Four estimates tested against bounds for a lattice exciton on a square pyramid

The bonds ⟨ij⟩ are 1–2, 1–4, 1–5, 2–3, 2–5, 3–4, 3–5, 4–5. An electron hops with amplitude −t and a hole with −t′. They have energy U on the same site and V on bonded sites. On which side of the lowest eigenvalue E₀ do the usual estimates from three moments of a state φ fall?
  (a) t = 1; t′ = 1; U = −2; V = −2; φ is built from a configuration of lowest energy
  (b) t = 2; t′ = 1; U = −3; V = 0; φ is built from a configuration of lowest energy

Bounds are rounded outwards (lower ones down, upper ones up), while estimates and Ritz values are rounded to the nearest. Percentages come from the rounded numbers as printed.

(a) Let ψ depend on the particles' sites, in the order named. No off-diagonal element is positive, so by Perron–Frobenius some ground state is nonnegative and has every symmetry. Up to the site permutations (1 2 3 4) and (1 3), the amplitudes (with their weights) are ψ₁ on [1,1] (4), ψ₂ on [1,2] (8), ψ₃ on [1,3] (4), ψ₄ on [1,5] (4), ψ₅ on [5,1] (4), ψ₆ on [5,5] (1). The weight w counts the configurations that share an amplitude. H is symmetric for the squared norm Σ wψ², and ⟨H⟩ = Σ wψ(Hψ)/Σ wψ². On the amplitudes, H acts as
  (Hψ)₁ = −2ψ₁ − 4ψ₂ − ψ₄ − ψ₅
  (Hψ)₂ = −2ψ₁ − 2ψ₂ − 2ψ₃ − ψ₄ − ψ₅
  (Hψ)₃ = −4ψ₂ − ψ₄ − ψ₅
  (Hψ)₄ = −ψ₁ − 2ψ₂ − ψ₃ − 4ψ₄ − ψ₆
  (Hψ)₅ = −ψ₁ − 2ψ₂ − ψ₃ − 4ψ₅ − ψ₆
  (Hψ)₆ = −4ψ₄ − 4ψ₅ − 2ψ₆

φ = (1, 0, 0, 0, 0, 0) has Hφ = (−2, −2, 0, −1, −1, 0) and H²φ = (14, 10, 10, 10, 10, 8). Its means of H, H² and H³ are −8/4, 56/4, −352/4, so its energy is η = −2, with variance σ² = 10 and third central moment κ = −20. In the span of φ and Hφ, the Ritz values are η + y ± √(y² + σ²) with y = κ/(2σ²), here −3 ± √(1 + 10) ≈ −6.317, 0.317, and φ's squared overlap with the lower state is p = [1 + y/√(y² + σ²)]/2 ≈ 0.349.

For any positive ψ, the lowest level is a weighted average of the entry-by-entry ratios Hψ/ψ, as the overlap of ψ with that nonnegative ground state shows. So the least ratio is a lower bound (Barta), while ⟨H⟩ is an upper bound. ψ = (37, 35, 28, 45, 45, 58) gives Hψ = (−304, −290, −230, −373, −373, −476), with ratios of about −8.22, −8.29, −8.21, −8.29, −8.29, −8.21. The least gives E₀ ≥ −373/45 ≥ −8.2889, and ⟨H⟩ = (−44992 − 81200 − 25760 − 67140 − 67140 − 27608)/(5476 + 9800 + 3136 + 8100 + 8100 + 3364) ≤ −8.2641.

Hence −8.2889 ≤ E₀ ≤ −8.2641, a gap of 0.40% of the trial energy's depth below the best unsymmetrized configuration (at −2). Numerically (uncertified) E₀ ≈ −8.2643, so the lower bound has over 99% of the slack.

Set against that enclosure, the estimates from φ (with the Ritz values and p unrounded) are
  Weinstein, η − σ: −5.162, above E₀
  Temple, η − σ²/(β − η) with the upper Ritz value for β: −6.317, above E₀
  Davidson, which multiplies the lower Ritz value's gain on η by 2 − p: −9.126, below E₀
  connected moments, η − σ⁴/κ: 3.000, above E₀
Temple's formula has returned the lower Ritz value, an upper bound: it needs a β that is at most the second level. Weinstein's interval η ± σ always holds some level, but here not the lowest.

(b) Now
  (Hψ)₁ = −3ψ₁ − 6ψ₂ − ψ₄ − 2ψ₅
  (Hψ)₂ = −3ψ₁ − 3ψ₃ − ψ₄ − 2ψ₅
  (Hψ)₃ = −6ψ₂ − ψ₄ − 2ψ₅
  (Hψ)₄ = −ψ₁ − 2ψ₂ − ψ₃ − 4ψ₄ − 2ψ₆
  (Hψ)₅ = −2ψ₁ − 4ψ₂ − 2ψ₃ − 2ψ₅ − ψ₆
  (Hψ)₆ = −8ψ₄ − 4ψ₅ − 3ψ₆

φ = (1, 0, 0, 0, 0, 0) has Hφ = (−3, −3, 0, −1, −2, 0) and H²φ = (32, 14, 23, 13, 22, 16). Its means of H, H² and H³ are −12/4, 128/4, −948/4, so η = −3, with σ² = 23 and κ = −3. The Ritz values are −141/46 ± √(9/2116 + 23) ≈ −7.861, 1.731, and p ≈ 0.493.

ψ = (38, 29, 27, 37, 36, 59) gives Hψ = (−397, −304, −283, −389, −377, −617), with ratios of about −10.45, −10.48, −10.48, −10.51, −10.47, −10.46. The least gives E₀ ≥ −389/37 ≥ −10.5136, and ⟨H⟩ = (−60344 − 70528 − 30564 − 57572 − 54288 − 36403)/(5776 + 6728 + 2916 + 5476 + 5184 + 3481) ≤ −10.4766.

Hence −10.5136 ≤ E₀ ≤ −10.4766, a gap of 0.49% of the trial energy's depth below the best unsymmetrized configuration (at −3). Numerically E₀ ≈ −10.4767, so the lower bound has over 99% of the slack.

Set against that enclosure, the estimates from φ (with the Ritz values and p unrounded) are
  Weinstein: −7.796, above E₀
  Temple: −7.861, above E₀
  Davidson: −10.325, above E₀
  connected moments: 173.333, above E₀